Bounds on the pair-binding energy of a square pyramid in the attractive Hubbard model

The five sites have one orbital each, and the eight bonds are 1–2–3–4–5, 1–4, 1–5, 2–5 and 3–5. The Hamiltonian is H = −t Σ hᵢⱼ + U Σ nᵢ↑nᵢ↓, where hᵢⱼ = Σσ (c†ᵢσ cⱼσ + h.c.) hops along a bond. Here t = 1 and U = −4, so energies are in units of t.

E(N) is the lowest energy of this finite lattice model with N electrons and any spin. We bound Δ = E(6) + E(4) − 2E(5).

Bounds are rounded outwards (lower ones down, upper ones up). Differences and percentages come from the printed numbers.

The one-electron levels are −3.236, 0 (twice), 1.236 and 2, so five free electrons leave an open shell, with three in the two orbitals at 0.

energy | N = 4 | N = 5 | N = 6 | second difference
free electrons | −6.472 | −6.472 | −6.472 | 0.000
least interaction energy | −8 | −8 | −12 | −4
best determinant found (upper bounds) | −11.247 | −11.816 | −14.530 | −2.145
numerical eigenvector (upper bounds) | −11.744 | −12.406 | −15.360 | −2.292

The numerical eigenvectors have spins 0, 1/2 and 0. To prove Δ < 0, a lower bound on E(5) must exceed the mean of its neighbours' upper bounds, −13.552. For each N we minimize ⟨H⟩ over moments for which ⟨A†B⟩ is a positive semidefinite matrix and ⟨A†(Σnᵢ − N)⟩ = 0, averaging over the eight permutations of the sites that preserve H, and verify the dual solution in interval arithmetic. For N = 5 every multiplet has a member with total Sᶻ = ½, so that is fixed too. At odd N, operators that lead to an impossible sector are set to annihilate the state. Rung 0 draws A and B from 1, cᵢσ, nᵢ, nᵢ↑nᵢ↓, cᵢ↑cᵢ↓ and the spins Sᵢ, and each later rung adds a family, all together with adjoints, spin-rotated images and i ↔ j.

rung | added | most moments | seconds | E(4) ≥ | E(5) ≥ | E(6) ≥ | Δ ≥ | Δ ≤
0 | – | 39 | 0.2 | −14.473 | −14.473 | −18.473 | −8.134 | 1.842
1 | nᵢ↓cᵢ↑ on the 5 sites | 53 | 0.2 | −12.258 | −13.156 | −15.742 | −3.188 | −0.792
2 | c†ⱼ↓cᵢ↑cᵢ↓ on the 8 bonds | 112 | 0.3 | −12.202 | −13.019 | −15.633 | −3.023 | −1.066
3 | nᵢcⱼ↑ on the 8 bonds | 174 | 0.3 | −11.803 | −12.752 | −15.405 | −2.396 | −1.600
4 | c†ᵢσ cⱼσ′ and cᵢσ cⱼσ′ on the 8 bonds | 212 | 0.4 | −11.788 | −12.706 | −15.385 | −2.361 | −1.692
5 | c†ₖ↓cᵢ↑cᵢ↓ on the 2 pairs i, k two bonds apart | 220 | 0.7 | −11.770 | −12.592 | −15.379 | −2.337 | −1.920
6 | nᵢcₖ↑ on the 2 pairs i, k two bonds apart | 222 | 0.7 | −11.755 | −12.516 | −15.374 | −2.317 | −2.072
7 | Sᶻᵢcⱼ↑ + S⁻ᵢcⱼ↓ on the 8 bonds | 308 | 0.9 | −11.749 | −12.489 | −15.366 | −2.303 | −2.126
8 | the spin-½ parts of c†cc, one factor per site, on the 10 connected triples | 408 | 4.2 | −11.745 | −12.412 | −15.361 | −2.294 | −2.280

Rung 1 is the first to prove Δ < 0, so no chemical potential makes N = 5 the ground state. Moving one electron between two separate copies that hold 5 each lowers their total energy by 2.280 to 2.294. Rung 8 shows that the determinants' −2.145 is too high. The last brackets on the three energies are 0.001, 0.006 and 0.001 wide, which makes that on Δ 0.014 wide, or 0.61% of the trial states' |Δ|.

Rung 8 gives these bounds when it is told less about the sector. With only the mean number fixed, it admits an equal mixture of 4 and 6 electrons, so no list of operators could prove Δ < 0.

rung 8 with | E(4) ≥ | E(5) ≥ | E(6) ≥ | Δ ≥ | Δ ≤
no condition on Sᶻ | −11.745 | −13.243 | −15.361 | −2.294 | −0.618
only ⟨Σnᵢ⟩ = N | −11.745 | −13.562 | −15.361 | −2.294 | 0.020

These are some of the last rung's uncertified moments, with the symmetry-averaged trial states' in brackets.

moment | N = 4 | N = 5 | N = 6
⟨n₁⟩ | 0.876 (0.876) | 1.142 (1.144) | 1.391 (1.391)
⟨n₅⟩ | 0.495 (0.495) | 0.432 (0.425) | 0.437 (0.437)
Σ⟨nᵢ↑nᵢ↓⟩ | 1.524 (1.524) | 1.685 (1.679) | 2.487 (2.487)

Around other electron numbers, rung 8 gives:

N | E(N) ≥ | E(N) ≤ | Δ ≥ | trial Δ | Δ ≤
2 | −7.743 | −7.742 | – | – | –
3 | −8.653 | −8.652 | −2.184 | −2.182 | −2.180
4 | −11.745 | −11.744 | 2.423 | 2.430 | 2.432
5 | −12.412 | −12.406 | −2.294 | −2.292 | −2.280
6 | −15.361 | −15.360 | 2.786 | 2.793 | 2.795
7 | −15.522 | −15.521 | −2.206 | −2.204 | −2.202
8 | −17.887 | −17.886 | – | – | –